Raising a lower bound with cutting planes, one fixed square at a time: one O–O σ bond and one lone pair of dimethyl peroxide with its C1–O2–O3–C4 dihedral at 150°

Dimethyl peroxide (C₂H₆O₂, SMILES COOC, with its heavy atoms numbered from the left), turned about its O2–O3 bond so that the dihedral C1–O2–O3–C4 is 150° (from 113°). Bond lengths in Å: O2–O3 1.42. We keep 4 electrons in 3 localized RHF/6-31G orbitals, and freeze the other 30. Filled in the mean field: 1 = sp(O2), 2 = σ(O2–O3). Empty: 3 = σ*(O2–O3).

Let a_p and b_p remove an up and a down electron from orbital p, and E_pq = a_p†a_q + b_p†b_q. Then H = Σ h_pq E_pq + ½ Σ (pq|rs) (E_pq E_rs − δ_qr E_ps) is defined by these rounded integrals, with h_pq = h_qp and (pq|rs) = (qp|rs) = (rs|pq). Any others are set to zero. That can drop small repulsion integrals, apart from their mean field, which we add to h. With that and the rounding, this H is only a model of the active space. Energies are in millihartree.
h11 = −2806, h22 = −2611, h33 = −1888, h12 = −253, h13 = −80, h23 = −342
(11|11) = 907, (11|22) = 545, (11|33) = 574, (22|22) = 717, (22|33) = 696, (33|33) = 719
(12|12) = 40, (13|13) = 57, (23|23) = 226
(11|12) = 7, (11|13) = −20, (11|23) = 193, (22|12) = 42, (22|13) = 58, (33|12) = 26, (33|13) = 46
(12|13) = 44, (12|23) = 17, (13|23) = −13

E₀ is the lowest energy of this finite-basis H for 4 electrons with total spin 0. ⟨H⟩ is linear in the moments γ_pq = ⟨E_pq⟩ and Γ(pq|rs) = ⟨E_pq E_rs⟩ − δ_qr γ_ps, the spin-free one- and two-electron reduced density matrices (RDMs). As H is real, we can take the state to be real, with γ_pq = γ_qp and Γ(pq|rs) = Γ(rs|pq) = Γ(qp|sr). Minimizing ⟨H⟩ over all values of the moments that meet a chosen set of necessary conditions is a semidefinite program, and gives a lower bound (the variational 2-RDM method, or bootstrap).

Our operators are the excitations E_pq, the triplet excitations M_pq = √6 b_p†a_q, the singlet pairs S_pq = b_q a_p + b_p a_q, the triplet pairs T_pq = √6 a_q a_p, the hole pairs S† and T†, and c_p = √2 a_p and c†. The square roots only clear fractions. Averaging a state over all directions of its spin leaves γ and Γ unchanged, so we always do so, for trial states too. Then γ and Γ determine the averages of our operators' products. Normal ordering gives
⟨E_pq†E_rs⟩ = δ_pr γ_qs + Γ(qp|rs)
⟨M_pq†M_rs⟩ = 3δ_pr γ_qs − Γ(qp|rs) − 2Γ(qs|rp)
⟨S_pq†S_rs⟩ = Γ(pr|qs) + Γ(ps|qr)
For holes, add 2δ_pq w_rs + 2δ_rs w_pq − δ_ps w_rq − δ_rq w_ps to each Γ(pq|rs), where w = δ − γ.

The N-representability conditions that we impose are:
- Sum rules, two for the number of electrons and one for the total spin: R = Σ γ_pp − 4, R_pq = Σ_r Γ(pq|rr) − 3γ_pq and V_pq = Σ_r Γ(pr|rq) are zero.
- Box bounds: 0 ≤ γ_pp ≤ 2, 0 ≤ Γ(pp|qq) ≤ 4, and any other γ is within ±1 and Γ within ±2.
- ⟨A†A⟩ ≥ 0 for each single operator A above.
- The square O†O has ⟨O†O⟩ ≥ 0 for every real combination O of the operators in a chosen basis, so that their moment matrix ⟨A†B⟩ is positive semidefinite. It has a block for each type of operator, and the constant 1 counts as type E. Complete blocks give the P (S, T), Q (S†, T†) and G (E, M) conditions. With only two holes, Q alone would already be exact.

This H is small enough to diagonalize, so we do that first. To make a trial state, we take the main kets of the exact lowest state, and optimize and round their amplitudes. This trial state, which we don't normalize, gives an upper bound. In its kets, pq creates the singlet pair a_p†b_q† + a_q†b_p†, and pp creates a_p†b_p†.
ψ = 100|11 22⟩ − 15|11 33⟩ − 3|12 33⟩ − 3|22 33⟩
Its energy is U ≈ −7146.506, and its correlation energy, counted from its first ket, is 37. The orbitals hold 2.00, 1.95 and 0.05 electrons. By the gap we mean U minus the lower bound, and by a gain or loss a rise or fall of the lower bound. We also solve with complete blocks beforehand, and use that bound and E₀ to judge our progress and decide when to stop.

We start with these operators in the basis:
Complete blocks: S, T
The bound is then −7402.4.

Instead of enlarging the basis, we now add cutting planes: single conditions ⟨O†O⟩ ≥ 0, in which O has up to 3 terms with fixed coefficients. The most violated cut on a few operators is the lowest eigenvector of their moment matrix at the minimizer. We also try 1 − θ times that matrix plus θ times the trial state's, which favours an O that nearly annihilates ψ. The eigenvectors are scaled and rounded to integers.

If the square averages to −v at the minimizer and to s in ψ, then moving the minimizer a fraction v/(v + s) of the way to ψ satisfies the cut. So its gain has the ceiling gap × v/(v + s). At each step we search all the operators, in the basis or not, for small sets that give a violated cut, and shortlist up to ten by cheap estimates that use ψ. We make their cuts for θ = 0, 0.5, 0.8 and 0.95, and discard any that the minimizer satisfies. We try the rest by solving again, and keep the best. Those that we show or work through are picked afterwards: the winner, and a random sample that favours cuts from the same set. Choices are made before rounding, and ties or very near ties are broken arbitrarily. Gains, losses and computed bounds follow from the rounded gaps, so a very small gain or loss shows as zero. Moments, matrix entries, weights and other diagnostics are each rounded from unrounded values, so they can disagree in the last digits, or show as zero when small. Numbers are computed in floating point unless they are called proved. Proved bounds are rounded outwards, and the windows between them come from the printed numbers, as do percentages. By the minimizer we mean the optimal moments, taken near their analytic centre if they aren't unique.

The dual solution is a certificate: it writes ⟨H⟩ as the bound plus nonnegative terms, such as weighted squares. A term's slack is its value in ψ, so the slacks add up to the gap and show where the bound, or ψ, falls short. In a tight certificate, an operator's square can therefore have a large weight only if the operator nearly annihilates ψ. A certificate's split into squares isn't unique, so squares that we quote in different places can come from different splits.

Step 1. The gap is 255.9. We try 8 cuts, and show 6.
Slack in each block or other part of the certificate, leaving out any that rounds to zero: single operators 10, S 233, T 13.
The minimizer has Γ(12|12) = −1.90 (0.01 in ψ; coefficient 40 in ⟨H⟩, counting every term with this moment) and Γ(12|22) = −1.34 (0.00 in ψ; coefficient 84 in ⟨H⟩). For A = E12, B = E21 and C = E22,
⟨A†A⟩ = γ22 + Γ(12|21) = 0.10
⟨A†B⟩ = Γ(12|12) = −1.90, ⟨B†B⟩ = γ11 + Γ(12|21) = 0.04
⟨A†C⟩ = Γ(12|22) = −1.34, ⟨B†C⟩ = γ12 + Γ(12|22) = −1.31, ⟨C†C⟩ = γ22 + Γ(22|22) = 3.91
In ψ, these entries are 0.005; 0.01, 0.047; 0.00, 0.01, 3.91.
θ | O | ⟨O†O⟩ | in ψ | ceiling | gain
0 | 2A + 2B + C | −21 | 4.2 | 213 | 85.2
0.5 | 3A + 3B + C | −45 | 4.6 | 232 | 84.6
0.8 | 5A + 5B + C | −114 | 5.8 | 244 | 80.8
0.95 | A + B | −3.7 | 0.07 | 251 | 68.5
0 | M12 − M21 | −11 | 0.2 | 251 | 75.4
0.8 | M21 − M22 | −8.1 | 0.08 | 253 | 66.6
We keep the square of 2 E12 + 2 E21 + E22. Since E21 puts an electron into the nearly full σ(O2–O3), it nearly annihilates ψ, and its square averages to only 0.047 there.

Step 2. The gap is 170.7. We try 10 cuts, and show 6.
Terms with most slack, taking at most one from each block: the square of S13 + 0.42 S12 − 0.16 S11 + 0.05 S22 + … with weight 164 has 83; the square of E12 + E21 + 0.5 E22 with weight 19 has 20.
The minimizer has Γ(11|12) = 0.86 (0.01 in ψ; coefficient 14 in ⟨H⟩). For A = M11 and B = M21,
⟨A†A⟩ = 3γ11 − 3Γ(11|11) = 0.38
⟨A†B⟩ = −3Γ(11|12) = −2.59, ⟨B†B⟩ = 3γ11 − 2Γ(11|22) − Γ(12|21) = 0
In ψ, these entries are 0.01; −0.03, 0.13.
θ | O | ⟨O†O⟩ | in ψ | ceiling | gain
0 | A + B | −4.8 | 0.08 | 168 | 17.9
0.95 | 3A + 2B | −28 | 0.3 | 169 | 16.4
0.5 | M21 − M22 | −5.0 | 0.08 | 168 | 18.2
0.5 | S12† + S13† | −0.69 | 0.004 | 170 | 33.8
0.95 | 2 S12† + S22† | −6.4 | 0.03 | 170 | 17.0
0 | S22† − S23† | −1.2 | 0.09 | 159 | 47.1
We keep the square of S22† − S23†. Since S23† puts an electron into the nearly full σ(O2–O3), it nearly annihilates ψ, and its square averages to about 0 there.

Step 3. The gap is 123.6. We try 10 cuts, and show 5.
Slack by part: single operators 1, cuts 23, S 95, T 5.
Terms with most slack: the square of S13 + 0.5 S12 − 0.4 S11 − 0.24 S23 + … with weight 50 has 61; the square of E12 + E21 + 0.5 E22 with weight 15 has 16.
The minimizer has Γ(11|12) = 1.00 (0.01 in ψ; coefficient 14 in ⟨H⟩). For A = M11 and B = M21,
⟨A†A⟩ = 3γ11 − 3Γ(11|11) = 0.29
⟨A†B⟩ = −3Γ(11|12) = −2.99, ⟨B†B⟩ = 3γ11 − 2Γ(11|22) − Γ(12|21) = 0
In ψ, these entries are 0.01; −0.03, 0.13.
θ | O | ⟨O†O⟩ | in ψ | ceiling | gain
0 | A + B | −5.7 | 0.08 | 122 | 38.2
0.8 | M11 + M12 | −5.1 | 0.02 | 123 | 35.0
0.8 | M11 + M12 + M21 | −12 | <0.1 | 124 | 25.3
0.5 | S11† − S12† | −3.4 | 0.01 | 123 | 35.4
0 | S12† + S22† | −3.5 | 0.06 | 122 | 36.1
We keep the square of M11 + M21.

Step 4. The gap is 85.4. We try 8 cuts, and show 5.
The minimizer has Γ(12|23) = −0.31 (0.00 in ψ; coefficient 34 in ⟨H⟩) and γ13 = 0.13 (0.00 in ψ; coefficient −160 in ⟨H⟩). For A = S12† and B = S23†,
⟨A†A⟩ = 2 − γ11 − γ22 + Γ(11|22) + Γ(12|21) = 0.10
⟨A†B⟩ = −γ13 + Γ(12|23) + Γ(13|22) = −0.37, ⟨B†B⟩ = 2 − γ22 − γ33 + Γ(22|33) + Γ(23|32) = 0.02
In ψ, these entries are 0.004; 0, 0.
θ | O | ⟨O†O⟩ | in ψ | ceiling | gain
0 | A + B | −0.62 | 0.004 | 85 | 17.9
0.5 | E12 + E21 | −1.1 | 0.07 | 80 | 9.6
0 | M12 − M21 | −4.0 | 0.19 | 82 | 11.7
0.5 | S11† − S13† | −0.65 | 0.004 | 85 | 10.2
0.95 | 2 S11† + S22† | −5.5 | 0.17 | 83 | 12.3
We keep the square of S12† + S23†.

Step 5. The gap is 67.5. We try 8 cuts, and show 5.
Slack by part: cuts 16, S 50, T 2.
Terms with most slack: the square of S23 + 0.8 S33 + 0.41 S22 + 0.26 S11 + … with weight 77 has 44; the square of S22† − S23† with weight 115 has 10.
The minimizer has Γ(12|12) = −0.77 (0.01 in ψ; coefficient 40 in ⟨H⟩). For A = S11† and B = S22†,
⟨A†A⟩ = 4 − 4γ11 + 2Γ(11|11) = 0
⟨A†B⟩ = 2Γ(12|12) = −1.54, ⟨B†B⟩ = 4 − 4γ22 + 2Γ(22|22) = 0.11
In ψ, these entries are 0.00; 0.02, 0.09.
θ | O | ⟨O†O⟩ | in ψ | ceiling | gain
0 | A + B | −3.0 | 0.13 | 65 | 7.7
0.95 | 2A + B | −6.1 | 0.17 | 66 | 8.0
0.8 | M12 − M21 | −4.4 | 0.19 | 65 | 7.7
0.95 | M12 − M33 | −0.44 | 0.005 | 67 | 3.9
0.95 | S13† + S23† | −0.29 | 0 | 68 | 3.9
We keep the square of 2 S11† + S22†.

Step 6. The gap is 59.5. We try 15 cuts, and show 8.
The minimizer has Γ(12|13) = −0.23 (0.00 in ψ; coefficient 88 in ⟨H⟩) and Γ(11|23) = −0.55 (0.00 in ψ; coefficient 386 in ⟨H⟩). For A = M13, B = M21 and C = M12,
⟨A†A⟩ = 3γ33 − 2Γ(11|33) − Γ(13|31) = 0.22
⟨A†B⟩ = −3Γ(12|13) = 0.70, ⟨B†B⟩ = 3γ11 − 2Γ(11|22) − Γ(12|21) = 0.24
⟨A†C⟩ = 3γ23 − 2Γ(11|23) − Γ(12|31) = 0.39, ⟨B†C⟩ = −3Γ(12|12) = 0.05, ⟨C†C⟩ = 3γ22 − 2Γ(11|22) − Γ(12|21) = 0
In ψ, these entries are 0.01; 0, 0.132; 0, −0.026, 0.005.
θ | O | ⟨O†O⟩ | in ψ | ceiling | gain
0 | 2A − 2B − C | −5.1 | 0.47 | 54 | 10.9
0.5 | 3A − 2C − 2B | −10 | 0.4 | 57 | 16.9
0.8 | 2C − 2A + B | −4.6 | 0.09 | 58 | 23.1
0.95 | 3C − 2A + B | −6.1 | 0.06 | 59 | 17.4
0.95 | 5 E13 + 2 E23 + E21 | −3.4 | 0.11 | 58 | 14.4
0.8 | M12 − M13 | −0.56 | 0.016 | 58 | 9.5
0.8 | 2 M13 − M21 | −1.7 | 0.17 | 54 | 6.8
0.5 | S11† + S23† | −0.92 | 0.004 | 59 | 14.5
We keep the square of 2 M12 − 2 M13 + M21.

Step 7. The gap is 36.4. We try 15 cuts, and show 5.
Slack by part: single operators 0.1, cuts 7.7, S 25.9, T 2.7.
The minimizer has γ23 = −0.21 (0.00 in ψ; coefficient −684 in ⟨H⟩). For A = S22†, B = S23† and C = S33†,
⟨A†A⟩ = 4 − 4γ22 + 2Γ(22|22) = 0.20
⟨A†B⟩ = −2γ23 + 2Γ(22|23) = 0.10, ⟨B†B⟩ = 2 − γ22 − γ33 + Γ(22|33) + Γ(23|32) = 0
⟨A†C⟩ = 2Γ(23|23) = −1.01, ⟨B†C⟩ = −2γ23 + 2Γ(23|33) = 0.51, ⟨C†C⟩ = 4 − 4γ33 + 2Γ(33|33) = 3.70
In ψ, these entries are 0.0878; 0, 0; −0.585, 0, 3.90.
θ | O | ⟨O†O⟩ | in ψ | ceiling | gain
0 | 3A − 3B + C | −5.4 | 1.2 | 30 | 16.8
0.8 | 5A − 5B + C | −12 | 0.2 | 36 | 21.4
0.95 | 6A − 6B + C | −15 | <0.1 | 36 | 20.0
0 | 3 M22 + 3 M23 − M32 | −6.4 | 1.9 | 28.1 | 13.2
0.95 | S12† + S13† | −0.39 | 0.004 | 36 | 10.0
We keep the square of 5 S22† − 5 S23† + S33†. To see why S22† and S33† go together, note that S22†|11 33⟩ = S33†|11 22⟩. These kets have amplitudes −15 and 100 in ψ, so they cancel in S22† + 0.15 S33†. Its square averages to 0 in ψ, against 0.088 for S22† alone.

Step 8. The gap is 15.00. We try 18 cuts, and show 4.
Terms with most slack: the square of S33 + 0.26 S13 + 0.22 S22 − 0.16 S23 + … with weight 171 has 4.9; the square of T23 − 0.85 T13 + … with weight 50 has 2.9; the square of S11† + 0.5 S22† with weight 61 has 2.6.
The minimizer has Γ(12|13) = −0.14 (0.00 in ψ; coefficient 88 in ⟨H⟩). For A = S11† and B = S23†,
⟨A†A⟩ = 4 − 4γ11 + 2Γ(11|11) = 0.082
⟨A†B⟩ = 2Γ(12|13) = −0.288, ⟨B†B⟩ = 2 − γ22 − γ33 + Γ(22|33) + Γ(23|32) = 0
In ψ, these entries are 0.004; 0, 0.
θ | O | ⟨O†O⟩ | in ψ | ceiling | gain
0 | A + B | −0.49 | 0.004 | 14.9 | 6.20
0 | 3 E12 + 3 E23 + E32 | −3.9 | 0.65 | 12.9 | 1.76
0.5 | S13† + S22† | −0.74 | 0.088 | 13.4 | 1.45
0.8 | 5 S13† + 5 S22† + S33† | −24 | 0.2 | 14.9 | 2.02
We keep the square of S11† + S23†.

Step 9. The gap is 8.80. We try 14 cuts, and show 5.
Terms with most slack: the square of S33 + 0.74 S13 − 0.46 S23 + 0.22 S22 + … with weight 60 has 2.7; the square of T23 − 0.37 T13 + … with weight 115 has 1.1.
The minimizer has Γ(12|32) = −0.19 (0.00 in ψ; coefficient 34 in ⟨H⟩). For A = S13† and B = S22†,
⟨A†A⟩ = 2 − γ11 − γ33 + Γ(11|33) + Γ(13|31) = 0
⟨A†B⟩ = 2Γ(12|32) = −0.3796, ⟨B†B⟩ = 4 − 4γ22 + 2Γ(22|22) = 0.065
In ψ, these entries are 0; 0, 0.088.
θ | O | ⟨O†O⟩ | in ψ | ceiling | gain
0 | A + B | −0.69 | 0.088 | 7.8 | 2.00
0.8 | 2A + B | −1.5 | 0.09 | 8.3 | 2.09
0.95 | 4A + B | −3.0 | 0.09 | 8.5 | 2.14
0.5 | E12 + E23 | −0.33 | 0.051 | 7.6 | 1.88
0.8 | 2 M12 − M23 | −2.2 | 0.16 | 8.2 | 2.05
We keep the square of 4 S13† + S22†.

Step 10. The gap is 6.66. We try 16 cuts, and show 8.
The minimizer has Γ(22|23) = 0.08 (0.00 in ψ; coefficient 0 in ⟨H⟩). For A = S23† and B = S22†,
⟨A†A⟩ = 2 − γ22 − γ33 + Γ(22|33) + Γ(23|32) = 0
⟨A†B⟩ = −2γ23 + 2Γ(22|23) = 0.0326, ⟨B†B⟩ = 4 − 4γ22 + 2Γ(22|22) = 0.065
In ψ, these entries are 0; 0, 0.088.
θ | O | ⟨O†O⟩ | in ψ | ceiling | gain
0 | 2A − B | −0.065 | 0.088 | 2.83 | 0.40
0.5 | 4A − B | −0.20 | 0.088 | 4.6 | 0.63
0.8 | 10A − B | −0.59 | 0.088 | 5.8 | 0.77
0.95 | 38A − B | −2.4 | 0.09 | 6.4 | 0.39
0 | M12 − M33 | −0.042 | 0.0053 | 5.9 | 0.15
0.5 | 39 M33 − M32 | −12 | 5.9 | 4.5 | 0.63
0.95 | 11 S11† + 11 S22† + 2 S33† | −15 | <0.1 | 6.7 | 1.48
0 | 21 S23† + S33† | −2.5 | 3.9 | 2.60 | 0.33
We keep the square of 11 S11† + 11 S22† + 2 S33†.

Step 11. The gap is 5.18. We try 25 cuts, and show 7.
Slack by part: cuts 2.5, S 1.2, T 1.5.
The minimizer has Γ(11|12) = 0.019 (0.009 in ψ; coefficient 14 in ⟨H⟩) and γ12 = 0.017 (0.011 in ψ; coefficient −506 in ⟨H⟩). For A = M11, B = M21 and C = M22,
⟨A†A⟩ = 3γ11 − 3Γ(11|11) = 0
⟨A†B⟩ = −3Γ(11|12) = −0.056, ⟨B†B⟩ = 3γ11 − 2Γ(11|22) − Γ(12|21) = 0.11
⟨A†C⟩ = −Γ(11|22) − 2Γ(12|21) = 0, ⟨B†C⟩ = 3γ12 − 3Γ(12|22) = 0.037, ⟨C†C⟩ = 3γ22 − 3Γ(22|22) = 0
In ψ, these entries are 0.0053; −0.0263, 0.1317; −0.0053, 0.0263, 0.005.
θ | O | ⟨O†O⟩ | in ψ | ceiling | gain
0 | 2A + B − C | −0.19 | 0.021 | 4.7 | 0.31
0.8 | 3A − 2C + B | −0.37 | 0 | 5.2 | 0.19
0.95 | 8 E23 + 7 E13 + E32 | −2.1 | <0.01 | 5.2 | 1.44
0 | 19 E23 + 3 E32 − E22 | −4.2 | 4.6 | 2.47 | 0.23
0.5 | 3 M11 + M21 | −0.22 | 0.021 | 4.7 | 0.38
0.8 | 9 M22 − 2 M21 + M23 | −1.7 | 0.14 | 4.8 | 0.28
0.5 | 4 S23† − S22† | −0.21 | 0.088 | 3.7 | 0.41
We keep the square of 8 E23 + 7 E13 + E32. Note that E23|11 33⟩ = E32|11 22⟩. These kets have amplitudes −15 and 100 in ψ, so they cancel in E23 + 0.15 E32. Its square averages to 0.0018 in ψ, against 0.046 for E23 alone.

Steps 12 to 16, showing only what we keep:
step | gap | θ | O | ⟨O†O⟩ | in ψ | ceiling | gain
12 | 3.74 | 0 | 2 M11 + M12 + M21 | −0.33 | 0.021 | 3.5 | 0.89
13 | 2.847 | 0.95 | 4 S13† + S12† | −0.11 | 0.004 | 2.75 | 0.413
14 | 2.434 | 0.5 | 3 S11† − 2 S13† − S22† | −0.36 | 0.014 | 2.34 | 0.334
15 | 2.100 | 0.8 | 2 S13† + S12† | −0.023 | 0.0035 | 1.82 | 0.218
16 | 1.882 | 0.95 | 20 S22† + 3 S33† | −6.0 | 0 | 1.88 | 0.325

With 16 cuts, the bound is −7148.063 and the gap is 1.557. We stop here to keep the program small. These are the cuts' weights in the final certificate, and what each is now worth:
step | gain when added | weight now | loss if removed now
1 | 85.2 | 0 | 0.000
2 | 47.1 | 0 | 0.000
3 | 38.2 | 0 | 0.000
4 | 17.9 | 32 | 4.08
5 | 8.0 | 0 | 0.000
6 | 23.1 | 3.3 | 0.217
7 | 21.4 | 1.1 | 1.63
8 | 6.20 | 12 | 0.348
9 | 2.14 | 0 | 0.000
10 | 1.48 | 0.26 | 2.67
11 | 1.44 | 1.7 | 1.301
12 | 0.89 | 3.1 | 1.041
13 | 0.413 | 0 | 0.000
14 | 0.334 | 2.8 | 0.520
15 | 0.218 | 33 | 0.543
16 | 0.325 | 0.070 | 0.325
Putting the cuts' terms into the basis instead (16 more operators), so that the solver can choose the coefficients, leaves a gap of 0.157.

For comparison, we can always take the most violated cut that we find, with θ = 0. To offset the factors √6, we divide the violations in blocks M, T and T† by 3 before comparing them. That gives these cuts and gaps: S11† + S22† → 179.5; S11† − S12† − S22† → 127.0; 3 S22† − 3 S23† + S33† → 56.5; 2 S11† − S13† + S23† → 34.8; S13† + S22† → 30.5; S11† − S12† − S13† → 23.72; 2 S12† + 2 S13† + S11† → 17.31; 5 S22† + S33† → 10.29; S11† + S12† − S13† → 8.35; 4 S11† + 4 S22† + S33† → 6.77. After as many cuts, the search above had 5.18.

Completing every block, which gives all of P, Q and G, would leave a gap of 0.157. Adding the T1 and T2 conditions as well, ⟨O†O + OO†⟩ ≥ 0 for every cubic O, would leave 0.157.

For a proof in whole numbers, we take the conditions that we chose, and leave out operators or split blocks wherever that loses little. We then search for whole numbers near their sum-of-squares certificate for 4000⟨H⟩, by lattice reduction and simulated annealing, having found nothing good enough for 10⟨H⟩, 20⟨H⟩, 40⟨H⟩, 100⟨H⟩, 400⟨H⟩ or 1000⟨H⟩. Each Gram matrix Z below is given by its lower triangle. It is positive semidefinite, since in Gaussian elimination every pivot is positive, and so Σ Z_AB ⟨A†B⟩ ≥ 0.

S33: 901853
S23: −110057 745958
S13: 66136 −258511 90717
S22: 136555 −22077 11860 20717
S12: −50125 −5112 164 −7507 2959
S11: 33922 1518 556 5095 −1973 1321
Pivots: 901853, 732527, 245, 0.31, 0.75, 0.12

Single squares, with |O|² = O†O: 6893|8 E23 + 7 E13 + E32|² + 13310|2 M12 − 2 M13 + M21|² + 12589|2 M11 + M12 + M21|² + 445469|S23†|² + 129248|S12† + S23†|² + 46552|S11† + S23†|² + 130962|2 S13† + S12†|² + 4399|5 S22† − 5 S23† + S33†|² + 1049|11 S11† + 11 S22† + 2 S33†|² + 11070|3 S11† − 2 S13† − S22†|² + 280|20 S22† + 3 S33†|²
Sum rules: −5723139 R + 1268994 R11 + 725022 R12 + 215728 R13 + 831293 R22 + 806864 R23 + 474554 R33 + 147210 V11 − 358994 V12 − 112272 V13 − 158675 V22 − 278656 V23 − 862572 V33
Subtract the averages of all these from 4000⟨H⟩. For example, these coefficients of 4000⟨H⟩ split as follows:
γ12: −2024000 = 151068 (single squares) − 2175066 (sum rules) − 2 (remainder)
Γ(12|21): 160000 = 168482 (single squares) + 2959 (S) − 11465 (sum rules) + 24 (remainder)
Γ(13|13): 228000 = 92312 (single squares) + 135688 (S)
Γ(13|23): −104000 = 96502 (single squares) − 200500 (S) − 2 (remainder)
Γ(13|31): 228000 = 852645 (single squares) + 90717 (S) − 715362 (sum rules)
Γ(23|23): 904000 = 357780 (single squares) + 546220 (S)
The remainder is −28588520 − 1862γ11 − 2γ12 − 12γ22 + 4γ33 + 87Γ(11|33) − 2Γ(12|12) + 24Γ(12|21) − 2Γ(13|23) + 951Γ(22|33) + 82Γ(33|33), which by the box bounds is at least −28592326.
So E₀ ≥ −28592326/4000. The computed bound was −7148.063, so this shorter proof gives up 0.019.

With the trial state, we have proved −7148.082 ≤ E₀ ≤ −7146.506, a window of 1.576, or 4.3% of ψ's correlation energy. Our earlier diagonalization gave E₀ ≈ −7146.663, so the lower bound is off by 1.419 and the upper by 0.157.